Ising model on the Shastry–Sutherland lattice, with J₁, J₂, J₃, J₄, J₇ and h

The infinite Shastry–Sutherland lattice has sites (1,−2), (−2,−1), (2,1), (−1,2), repeated with periods (6,0) and (0,6), with metric R² = x² + y². Each site has a spin σ = ±1, and H = Σ J σᵢσⱼ − Σ h σᵢ, counting each pair once, with couplings labelled by symmetry class.

class | R² | example | pairs per site
1 | 8 | (4,−1) to (2,1) | 1/2
2 | 10 | (2,1) to (−1,2) | 2
3 | 20 | (−2,−1) to (2,1) | 1
4 | 32 | (1,−2) to (5,2) | 1/2
7 | 58 | (−5,−2) to (2,1) | 2

Bound the ground-state energy per site, E₀, for (J₁, J₂, J₃, J₄, J₇, h) = (−6, 2, 4, 1, −2, 5) and (6, 1, 3, 1, 2, 13).

With spatial averages M = ⟨σ⟩ and C = ⟨σᵢσⱼ⟩, the energy per site is E = (1/2)J₁C₁ + 2J₂C₂ + J₃C₃ + (1/2)J₄C₄ + 2J₇C₇ − hM. An inequality that holds in every state of a small cluster can be averaged over all the cluster's symmetry images. That makes it a linear constraint on these moments in any configuration, periodic or not. Below, a, b, c, … are the values on a cluster's sites, in order, and brackets give the classes of their pairs. Each step adds a constraint that the last optimum violates, and minimizes E again. The steps were picked from a wider search, with the final certificate known.

For (−6, 2, 4, 1, −2, 5), E = −5M − 3C₁ + 4C₂ + 4C₃ + (1/2)C₄ − 4C₇. Term by term, E ≥ −41/2 at the moments (M, C₁, C₂, C₃, C₄, C₇) = (1, 1, −1, −1, −1, 1).
On the pair a (2,1), b (−1,2) [in class 2], L₁ = ⟨(1−a)(1−b)⟩ = 1 − 2M + C₂ ≥ 0. It was −2 at the last optimum; now linear programming gives E ≥ −31/2 at (0, 1, −1, −1, −1, 1).
On the 4-site cluster a (−1,2), b (1,4), c (8,1), d (1,−2) [ab in class 1; da in 3; bc, cd in 7], one of a = b, b = c, c = d, d ≠ a must fail. Their failure rates obey (1 − C₁)/2 + 2(1 − C₇)/2 + (1 + C₃)/2 ≥ 1, or L₂ = 2 − C₁ + C₃ − 2C₇ ≥ 0. It was −2; now E ≥ −23/2 at (0, 1, −1, −1, −1, 0).
On the square a (1,−2), b (−2,−1), c (2,1), d (−1,2) [ab, ac, bd, cd in 2; ad, bc in 3], ⟨(a+b+c+d−1)²⟩ = 5 − 8M + 8C₂ + 4C₃ ≥ 1, as the sum is odd, so L₃ = 1 − 2M + 2C₂ + C₃ ≥ 0. It was −2; now E ≥ −17/2 at (1, 1, 1, −1, −1, 0).
On a (1,−2), b (2,1), c (−1,2), d (5,2), e (1,4), add these lines, whose means follow the arrows:
  −(c + e) − 2(a + b + d) → −8M
  −2ce → −2C₁
  2(ab + bd) + bc + be → 6C₂
  2(ac + de) → 4C₃
  2ad → 2C₄
Over 2⁵ states the least sum is −6, so L₄ = 3 − 4M − C₁ + 3C₂ + 2C₃ + C₄ ≥ 0. It was −2; now E ≥ −15/2 at (1, 1, 1, −1, 1, 0).
On a (5,−4), b (1,−2), c (7,−2), d (−2,−1), e (4,−1), f (2,1), g (−1,2), k (5,2), l (1,4), m (−2,5), o (4,5), add:
  −(a + c) − 3(d + g + l + o) − 4(b + k + m) − 6f → −32M
  −2(ac + gl) − 4ef → −8C₁
  2(bf + dg + fg + fk + fl + lo) + bd + gm + ko + lm → 16C₂
  4(df + fo) + 2(ab + bg + ck + kl) → 16C₃
  2(bk + fm) → 4C₄
  −(ad + bo + co + dk) → −4C₇
  2(dm + mo) − 2(de + eo) → 0, in a further class 6, with R² = 36
Over 2¹¹ states the least sum is −24, so L₅ = 6 − 8M − 2C₁ + 4C₂ + 4C₃ + C₄ − C₇ ≥ 0. It was −3, but (2/5, 1, −1/5, 1/5, −1/5, 3/5) still reaches −15/2.
On a (2,−5), b (8,−5), c (5,−4), d (1,−2), e (7,−2), f (−2,−1), g (4,−1), k (2,1), l (8,1), m (−1,2), o (5,2), p (1,4), r (−2,5), s (4,5), add:
  −2(b + r) − 3(c + e + m + p) − 4(a + f + l + s) − 6(d + g + k + o) → −56M
  −2gk − 6(ce + mp) → −14C₁
  3(dg + dk + go + ko) + 2(ac + ad + cg + df + eg + el + fm + km + kp + lo + os + ps) + bc + be + mr + pr → 40C₂
  4(cd + dm + eo + op) + 2(ag + fk + gl + ks) → 24C₃
  4do + 2(af + ls) → 8C₄
  −2(ao + bd + bo + dl + dr + ds + fo + or) → −16C₇
  2(ab + bl + fr + rs) − 2(co + de + dp + mo) → 0, in class 6
Over 2¹⁴ states the least sum is −46, so L₆ = 23 − 28M − 7C₁ + 20C₂ + 12C₃ + 4C₄ − 8C₇ ≥ 0. It was −12/5; now E ≥ −117/16 at (1/4, 1, −1/8, −1/4, −1/8, 3/8).
The certificate is E + 117/16 = (53/32)L₂ + (29/32)L₃ + (1/8)L₄ + (1/16)L₅ + (5/64)L₆ + (35/64)(1 − C₁), in which no term is negative. From above, a search of periodic cells suggests σ = −1 only where 4x + 3y ≡ 1, 4, 8, 11, 13, 20, 22, 29 mod 30 (20-site cell). Per cell 0 of 10, 24 of 40, 12 of 20, 6 of 10 and 12 of 40 pairs are antiparallel, and the moments are (1/5, 1, −1/5, −1/5, −1/5, 2/5), so −117/16 ≤ E₀ ≤ −73/10. The gap, (1/16)·(1/5) = 1/80, comes from L₅ = 1/5. The search did not close it.
Relative to the ordering energy (a uniformly random configuration’s energy minus this one’s), 73/10, the gap went 181%, 112%, 58%, 16%, 2.7%, 2.7%, 0.17%, and dropping one constraint widens it to 44% (L₂), 12% (L₃), 1.4% (L₄), 2.7% (L₅) or 2.7% (L₆). The simpler choice of σ = −1 only where x − y ≡ 1, 5, 15 mod 24 (16-site cell) has moments (1/2, 1, 0, 0, 1/2, 1/2), so the certificate's nonzero term is L₄ = 1/2, and it lies (1/8)·(1/2) = 1/16 above the lower bound.

For (6, 1, 3, 1, 2, 13), E = −13M + 3C₁ + 2C₂ + 3C₃ + (1/2)C₄ + 4C₇. With L₁ to L₆, E ≥ −43/2 at (1, −1, 1, −1, −1, −1).
On (−5,−2), (2,1) [in class 7], L₇ = ⟨(1−a)(1−b)⟩ = 1 − 2M + C₇ ≥ 0. It was −2; now E ≥ −25/2 at (1, −1, 1, −1, 1, 1).
On (4,−1), (2,1) [in class 1], L₈ = ⟨(1−a)(1−b)⟩ = 1 − 2M + C₁ ≥ 0. It was −2; now E ≥ −21/2 at (0, −1, 0, −1, −1, −1).
On (−2,−1), (2,1), (5,2) [bc in 2; ab in 3; ac in 7], (a+b+c)² ≥ 1 gives L₉ = 1 + C₂ + C₃ + C₇ ≥ 0. It was −1; now E ≥ −19/2 at (1/3, −1/3, 1/3, −1, −1, −1/3).
On (−2,−1), (2,1) [in class 3], L₁₀ = ⟨(1−a)(1−b)⟩ = 1 − 2M + C₃ ≥ 0. It was −2/3; now E ≥ −35/4 at (1/4, −1/2, 0, −1/2, −1, −1/2).
On (1,−2), (5,2), (−2,5) [ab in 4; ac, bc in 7], (a+b+c)² ≥ 1 gives L₁₁ = 1 + C₄ + 2C₇ ≥ 0. It was −1; now E ≥ −33/4 at (1/4, −1/2, 0, −1/2, 0, −1/2).
On (4,−1), (−1,2), (1,4) [bc in 1; ab, ac in a further class 5, with R² = 34], (b+c−a)² ≥ 1 gives 1 + C₁ − 2C₅ ≥ 0. On a (−2,−1), b (2,1), c (5,2), d (1,4) [bc, bd in 2; ab, cd in 3; ad in 5; ac in 7], ⟨(a+b+c+d−1)²⟩ = 5 − 8M + 4C₂ + 4C₃ + 2C₇ + 2C₅ ≥ 1, so 2 − 4M + 2C₂ + 2C₃ + C₇ + C₅ ≥ 0. Adding these two with weights 1 and 2 cancels C₅ and leaves L₁₂ = 5 − 8M + C₁ + 4C₂ + 4C₃ + 2C₇ ≥ 0. It was −1/2; now E ≥ −81/10 at (1/5, −3/5, 1/5, −3/5, 1/5, −3/5).
On a (5,−4), b (1,−2), c (7,−2), d (−2,−1), e (2,1), f (−1,2), g (5,2), k (1,4), l (4,5), add:
  −2(e + f + k) − 4(b + g) − 5(d + l) − 8(a + c) → −40M
  6ac → 6C₁
  bd + be + eg + gl → 4C₂
  4(ab + cg) + 2(bf + de + el + gk) → 16C₃
  −2bg → −2C₄
  6(ad + cl) + 4(bl + dg) → 20C₇
  2(ag + bc) − 2(bk + fg) → 0, in class 6
  2(af + ck) − 4dl → 0, in a further class 9, with R² = 72
Over 2⁹ states the least sum is −28, so L₁₃ = 14 − 20M + 3C₁ + 2C₂ + 8C₃ − C₄ + 10C₇ ≥ 0. It was −12/5; now E ≥ −363/46 at (7/23, −9/23, 1/23, −9/23, −5/23, −9/23).
On a (1,−8), b (2,−5), c (−1,−4), d (−5,−2), e (1,−2), f (−8,−1), g (−2,−1), k (4,−1), l (−4,1), m (2,1), o (8,1), p (−1,2), r (5,2), s (1,4), t (−2,5), u (−1,8), add:
  −3(a + e + f + g + m + o + p + u) − 4(b + c + d + k + l + r + s + t) → −56M
  2(ce + gl + km + ps) → 8C₁
  2(ab + df + or + tu) → 8C₂
  2(ac + bk + cd + fl + ko + lt + rs + su) → 16C₃
  2(bg + dp + er + mt) → 8C₄
  2(ak + bd + bp + br + cf + dm + dt + et + gr + lu + os + rt) + ag + eo + fp + mu → 28C₇
Over 2¹⁶ states the least sum is −36, so L₁₄ = 9 − 14M + 2C₁ + 2C₂ + 4C₃ + 2C₄ + 7C₇ ≥ 0. It was −16/23; now E ≥ −77/10 at (1/5, −3/5, −1/5, −1/5, 1/5, −3/5).
The certificate is E + 77/10 = (1/5)L₃ + (1/2)L₇ + (19/10)L₈ + (1/5)L₁₂ + (1/10)L₁₃ + (3/10)L₁₄. Take σ = −1 only where y ≡ 0, 1 mod 5 (20-site cell). Per cell 8 of 10, 24 of 40, 12 of 20, 4 of 10 and 32 of 40 pairs are antiparallel, which matches the optimum, so E₀ = −77/10.
Relative to the ordering energy, 77/10, the gap went 179%, 62%, 36%, 23%, 14%, 7.1%, 5.2%, 2.5%, 0, and dropping one constraint reopens it to 1.7% (L₇), 23% (L₈), 0.19% (L₁₂), 2.6% (L₁₃) or 2.5% (L₁₄). Dropping just L₃ costs nothing. As C₃ = −1/5 − (19/5)L₃ + L₇ − (3/5)L₈ + (11/5)L₁₂ − (2/5)L₁₃ − (1/5)L₁₄, any configuration within ε of E₀ has −1/5 − 19ε ≤ C₃ ≤ −1/5 + 11ε.

The searches whose results were kept took 4 s.